The occupation of 6a″ in HAsO from density matrices under an energy cap

HAsO lies in the yz plane, with z pointing from As to O and H on the +y side. It has As–H = 1.58 Å, As–O = 1.64 Å and ∠HAsO = 103°. Ĥ is the Coulomb Hamiltonian of 10 electrons (32 more are frozen) in 8 orbitals: 13a′² 14a′² 15a′² 5a″² 16a′² of Hartree–Fock (RHF) in cc-pVDZ, and the 3 virtual combinations closest to the STO-3G space. Its rounded integrals define a finite-basis problem, not the continuum one. Energies are in mEh, with totals counted from E(RHF) = −2309.548 Eh. The Fock levels are 13a′ −768 (62% on As), 14a′ −557 (54% on O), 15a′ −504 (71% on O), 5a″ −455 (69% on O), 16a′ −390 (43% on As), 6a″ 80 (69% on As), 17a′ 327 (57% on As) and 18a′ 412 (62% on As). Percentages are uncertified weights of orbitals on atoms and, below, of vectors in excitations i → a of the RHF determinant (only the largest are listed).

ψ is the lowest of 616 ¹A′ states (in Cs), and A is the occupation of 6a″, the number of electrons in that orbital. Operators are projected on these states. Enclose ⟨A⟩ in ψ by semidefinite programs over the 616 elements of the one- and two-electron density matrices, given the electron number N, the spin S and an upper bound U on the energy. Bounds are rounded outwards. Widths are taken from the printed bounds; other table entries, intermediate steps and diagnostics use unrounded values.

The one-electron matrix of A has the rounded eigenvalues 0 (×7), 1. Filling the unrounded ones from either end with 5 pairs gives A₋ = 0 ≤ A ≤ A₊ = 2. Every state has ⟨O†O⟩ ≥ 0 for O ~ aa (D), a†a† (Q) and a†a (G), and ⟨O†O + OO†⟩ ≥ 0 for aaa (T1). For O ~ a†a that keep its spin and spatial symmetry, the eigenstate ψ also obeys 16 Brillouin equations ⟨[Ĥ, O]⟩ = 0 (B) and, being the lowest, stability, ⟨[O†, [Ĥ, O]]⟩ ≥ 0 (St). So ⟨A⟩ lies between the extremes of A over all density matrices that pass these tests and have ⟨Ĥ⟩ ≤ U; no gap is needed. With U = −92.49, from full CI, verified dual solutions give these intervals, whose widths are in units of 0.107, the distance from RHF's 0 to the uncertified true 0.107:
conditions | largest block | seconds | energy ≥ | ⟨A⟩ | width
D and occupations ≤ 2 | 24 | 0.49 | −5801 | [A₋, A₊] | 19
DQ | 24 | 1.2 | −504 | [0.00, A₊] | 19
DQG | 40 | 2.5 | −104 | [0.04, 0.31] | 2.5
DQG + B | 40 | 2.6 | −104 | [0.04, 0.31] | 2.5
DQG + T1 | 94 | 10 | −99.4 | [0.05, 0.25] | 1.9
DQG + T1 + B | 94 | 12 | −99.4 | [0.05, 0.25] | 1.9

B removes under 3% of the DQG width. It cannot raise the energy bound, since the relaxed set is closed under orbital rotations. T1 takes the distance from that bound to U from 11.51 to 6.91, for which a square-root law predicts a width of 0.27×√(6.91/11.51) ≈ 0.21; it is 0.2. Keeping occupations between 0 and 2, DQG + B gives [0.03, 0.33] without D, [0.01, 0.79] without Q and [0.00, A₊] without G.

On states of this N and S, with the squares O†O sorted by O's spin, the DQG certificates read, with rounded multipliers, A − 0.04 ⪰ 0.00304(U − Ĥ) + squares, whose mean in ψ includes 52% from singlet G, 16% from singlet Q and 16% from triplet Q; and 0.31 − A ⪰ 0.00965(U − Ĥ) + squares, whose mean in ψ includes 53% from singlet G, 23% from singlet Q and 15% from triplet G. DQG's extreme one-electron density matrices (uncertified) differ most in:
element | of A | at the minimum | in ψ | at the maximum
6a″ | 1 | 0.042 | 0.107 | 0.303
5a″ | 0 | 1.962 | 1.902 | 1.802
5a″–6a″ | 0 | 0.020 | 0.066 | 0.093
16a′ | 0 | 1.971 | 1.970 | 1.897
The minimum has |⟨[Ĥ, O]⟩| = 13 for the rotation of 5a″ into 6a″, and a violated doublet T1 condition, led by a(5a″) a(5a″) a(6a″). The maximum has |⟨[Ĥ, O]⟩| = 19 for the rotation of 5a″ into 6a″, and a violated doublet T1 condition, led by a(16a′) a(16a′) a(17a′).

Looser caps give these intervals, beside the extremes over genuine states under the same cap:
cap U | all ¹A′ states (uncertified) | DQG | DQG + B | DQG + B + St
none | – | [A₋, A₊] | [A₋, A₊] | [A₋, A₊]
0 (RHF) | [0.00, 0.77] | [A₋, 1.01] | [A₋, 1.01] | [A₋, 1.01]
−85.3 (CISD) | [0.04, 0.22] | [0.02, 0.37] | [0.02, 0.37] | [0.02, 0.37]
−92.49 (full CI) | [0.1043, 0.1097] | [0.04, 0.31] | [0.04, 0.31] | [0.04, 0.31]